Ground-state bootstrap of a soft mode with two components

On the whole of ℝ², with ħ = 1, H = ½(p_x² + p_y²) + V and
  V = 3(x² + y²) − (x² + y²)² − 0.5x²y² + 0.25(x² + y²)³ − 0.5(x³ − 3xy²) − xy.
Bound the ground energy E₀ on both sides.

Bounds, including derived ones, are rounded outwards (lower ones down, upper ones up). Widths and growth factors come from the printed numbers.

Expanded, V = 0.25x⁶ + 0.75x⁴y² + 0.75x²y⁴ + 0.25y⁶ − x⁴ − 2.5x²y² − y⁴ − 0.5x³ + 1.5xy² + 3x² − xy + 3y². The partial derivatives of V are
  V_x = 1.5x⁵ + 3x³y² + 1.5xy⁴ − 4x³ − 5xy² − 1.5x² + 1.5y² + 6x − y
  V_y = 1.5x⁴y + 3x²y³ + 1.5y⁵ − 5x²y − 4y³ + 3xy − x + 6y
Stationarity, ⟨[H, O]⟩ = 0, gives
  O = xp_x: ⟨p_x²⟩ = 1.5⟨x⁶⟩ + 3⟨x⁴y²⟩ + 1.5⟨x²y⁴⟩ − 4⟨x⁴⟩ − 5⟨x²y²⟩ − 1.5⟨x³⟩ + 1.5⟨xy²⟩ + 6⟨x²⟩ − ⟨xy⟩
  O = yp_y: ⟨p_y²⟩ = 1.5⟨x⁴y²⟩ + 3⟨x²y⁴⟩ + 1.5⟨y⁶⟩ − 5⟨x²y²⟩ − 4⟨y⁴⟩ + 3⟨xy²⟩ − ⟨xy⟩ + 6⟨y²⟩
  O = p_x: 1.5⟨x⁵⟩ + 3⟨x³y²⟩ + 1.5⟨xy⁴⟩ − 4⟨x³⟩ − 5⟨xy²⟩ − 1.5⟨x²⟩ + 1.5⟨y²⟩ + 6⟨x⟩ − ⟨y⟩ = 0
  O = p_y: 1.5⟨x⁴y⟩ + 3⟨x²y³⟩ + 1.5⟨y⁵⟩ − 5⟨x²y⟩ − 4⟨y³⟩ + 3⟨xy⟩ − ⟨x⟩ + 6⟨y⟩ = 0
So E₀ = ⟨ε⟩, with ε = x⁶ + 3x⁴y² + 3x²y⁴ + y⁶ − 3x⁴ − 7.5x²y² − 3y⁴ − 1.25x³ + 3.75xy² + 6x² − 2xy + 6y².

Every state has ⟨O†O⟩ ≥ 0, and the ground state also has ⟨O†[H, O]⟩ ≥ 0, as O cannot lower its energy. For O = ∂_x + W, with a polynomial W, these are ⟨P⟩ ≥ 0 and ⟨N⟩ ≥ 0, where
  P = xV_x + W² − W_x, N = ½V_xx − 2WV_x + 0.5|∇W|², and likewise in the other variables.

From below:
  O = ∂_x + 0.04 + 2x − 0.38y − 0.29x² + 0.05xy + 0.32y² − 0.22x³ + 0.17x²y − 0.36xy² + 0.02y³: P₁ = 1.5484x⁶ − 0.0748x⁵y + 3.1873x⁴y² − 0.1312x³y³ + 1.6364x²y⁴ − 0.0144xy⁵ + 0.0004y⁶ + 0.1276x⁵ − 0.1206x⁴y + 0.085x³y² + 0.0612x²y³ − 0.2284xy⁴ + 0.0128y⁵ − 4.7959x⁴ + 0.8182x³y − 6.7523x²y² + 0.3856xy³ + 0.0872y⁴ − 2.6776x³ + 0.434x²y + 2.7132xy² − 0.2416y³ + 10.6368x² − 2.856xy + 0.53y² + 0.74x − 0.0804y − 1.9984
  O = ∂_y + 0.07 − 0.32x + 1.9y + 0.03x² + 0.6xy + 0.05y² − 0.01x³ − 0.34x²y + 0.07xy² − 0.16y³: P₂ = 0.0001x⁶ + 0.0068x⁵y + 1.6142x⁴y² − 0.0444x³y³ + 3.1137x²y⁴ − 0.0224xy⁵ + 1.5256y⁶ − 0.0006x⁵ − 0.0324x⁴y − 0.4048x³y² + 0.0404x²y³ − 0.185xy⁴ − 0.016y⁵ + 0.0073x⁴ + 0.2156x³y − 5.9738x²y² + 0.4284xy³ − 4.6055y⁴ − 0.0206x³ − 0.3176x²y + 5.2578xy² + 0.1676y³ + 0.4466x² − 2.272xy + 10.097y² − 0.6448x + 0.166y − 1.8951
  ε − 0.5P₁ − 0.5P₂ = 0.22575x⁶ + 0.034x⁵y + 0.59925x⁴y² + 0.0878x³y³ + 0.62495x²y⁴ + 0.0184xy⁵ + 0.237y⁶ − 0.0635x⁵ + 0.0765x⁴y + 0.1599x³y² − 0.0508x²y³ + 0.2067xy⁴ + 0.0016y⁵ − 0.6057x⁴ − 0.5169x³y − 1.13695x²y² − 0.407xy³ − 0.74085y⁴ + 0.0991x³ − 0.0582x²y − 0.2355xy² + 0.037y³ + 0.4583x² + 0.564xy + 0.6865y² − 0.0476x − 0.0428y + 1.94675
This is 1.94 plus a sum of squares, whose exact Gram matrix has size 9.
Hence E₀ ≥ 1.94.

From above:
  O = ∂_x + 3.3x − 0.4y + 0.2xy − 0.2x²y + 0.2y³: N₃ = 0.6x⁷y + 0.6x⁵y³ − 0.6x³y⁵ − 0.6xy⁷ − 0.6x⁶y − 1.2x⁴y³ − 0.6x²y⁵ − 9.9x⁶ − 0.4x⁵y − 19.8x⁴y² + 2x³y³ − 9.9x²y⁴ + 3.2xy⁵ + x⁴y + 3.2x²y³ − 0.6y⁵ + 30.17x⁴ − 0.2x³y + 37.06x²y² − 7xy³ + 1.33y⁴ + 9.86x³ − 3.6x²y − 9.46xy² + 1.2y³ − 45.5x² + 10.08xy − 3.52y² − 1.58x + 0.66y + 8.525
  O = ∂_y − 0.3x + 3.1y − 0.2x² + 0.2x³ − 0.2xy²: N₄ = −0.6x⁷y − 0.6x⁵y³ + 0.6x³y⁵ + 0.6xy⁷ + 0.6x⁶y + 1.2x⁴y³ + 0.6x²y⁵ + 2.9x⁵y − 9.3x⁴y² + 1.4x³y³ − 18.6x²y⁴ − 0.7xy⁵ − 9.3y⁶ − 3.2x⁴y − 0.4x²y³ + 1.33x⁴ − 4.2x³y + 35.06x²y² + 28.57y⁴ − 0.64x³ + 4.2x²y − 18.52xy² − 3.2x² + 8.56xy − 43.14y² + 1.62x + 7.85
  −ε − 0.17N₃ − 0.17N₄ − 0.03V_x + 0.06V_y = 0.683x⁶ − 0.425x⁵y + 1.947x⁴y² − 0.578x³y³ + 1.845x²y⁴ − 0.425xy⁵ + 0.581y⁶ − 0.045x⁵ + 0.464x⁴y − 0.09x³y² − 0.296x²y³ − 0.045xy⁴ + 0.192y⁵ − 2.355x⁴ + 0.748x³y − 4.7604x²y² + 1.19xy³ − 2.083y⁴ − 0.1974x³ − 0.402x²y + 1.1566xy² − 0.444y³ + 2.324x² − 0.9888xy + 1.8872y² − 0.2468x + 0.2778y − 2.78375
This is −3.74 plus a sum of squares, whose exact Gram matrix has size 10.
Hence E₀ ≤ 3.74.

Give weight 1 to x and y and weight 3 to each momentum. Both conditions, for all O up to a total weight, and stationarity, for products of two such O, form a semidefinite program in the moments. Its least and greatest ⟨H⟩ bound E₀, and its duals are checked exactly. The width between the bounds is relative to the zero-point energy, E₀ − min V ≈ 2.12.

constraints | free moments | lower | upper | width | seconds
⟨V⟩ with position moments only | 27 | −0.0001 | none | — | 0.02
weight 3, without ⟨O†[H, O]⟩ ≥ 0 | 24 | 1.98 | none | — | 0.03
weight 3 (12 operators) | 33 | 1.98 | 3.04 | 0.50 | 0.07
weight 4 (21 operators) | 60 | 2.090 | 2.34 | 0.12 | 0.2
weight 5 (33 operators) | 94 | 2.1160 | 2.132 | 0.0075 | 1
weight 6 (51 operators) | 126 | 2.117156 | 2.1183 | 5.4×10⁻⁴ | 5
weight 7 (75 operators) | 177 | 2.11722262 | 2.117238 | 7.3×10⁻⁶ | 18
weight 8 (105 operators) | 240 | 2.11722311 | 2.11722320 | 4.2×10⁻⁸ | 66

Trial states give E₀ ≤ 2.152 (Hartree product) and E₀ ≤ 2.11722314 (44 oscillator states a variable). The bootstrap's upper bound passes the first at weight 5.

With constraints left out at weight 5, each bound's distance from the opposite end of the best interval, [2.11722311, 2.11722314], grows by the factor in brackets:

restriction | lower | upper
momenta appear in no product | 2.1129 (×3.5) | 2.86 (×50)
no O above weight 3 mixes variables | 2.086 (×26) | 2.33 (×14)
⟨O†[H, O]⟩ ≥ 0 only to weight 4, stationarity kept | 2.1106 (×5.4) | 2.189 (×4.9)
no O of weight 5 acts on x | 2.104 (×11) | 2.25 (×9.0)
no O of weight 5 acts on y | 2.102 (×12) | 2.28 (×11)

The same constraints bound other means. The further columns are uncertified.

mean of | certified at weight 5 | a loose optimum at weight 3, without ⟨O†[H, O]⟩ ≥ 0 | Hartree product state
x | [−0.020, −0.008] | −0.084 | 0.00025
y | [−0.041, −0.027] | −0.14 | 0 within 10⁻⁴
x² | [0.2642, 0.2713] | 0.35 | 0.25
y² | [0.267, 0.278] | 0.41 | 0.25
xy | [0.0388, 0.0469] | 0.13 | 0 within 10⁻⁴
x⁴ | [0.207, 0.219] | 0.37 | 0.19
p_x² | [0.976, 0.989] | 0.86 | 0.99

The covariance of x and y is in [0.0379, 0.0467], so they are correlated. The variance of y is at least 0.265, so the dipole sum rule makes its polarizability at least 4 × 0.265² ≥ 0.280. The harmonic approximation min V + ½Σω, with min V ≈ 0 and ω ≈ 2.24, 2.65, gives 2.445, which is provably too high.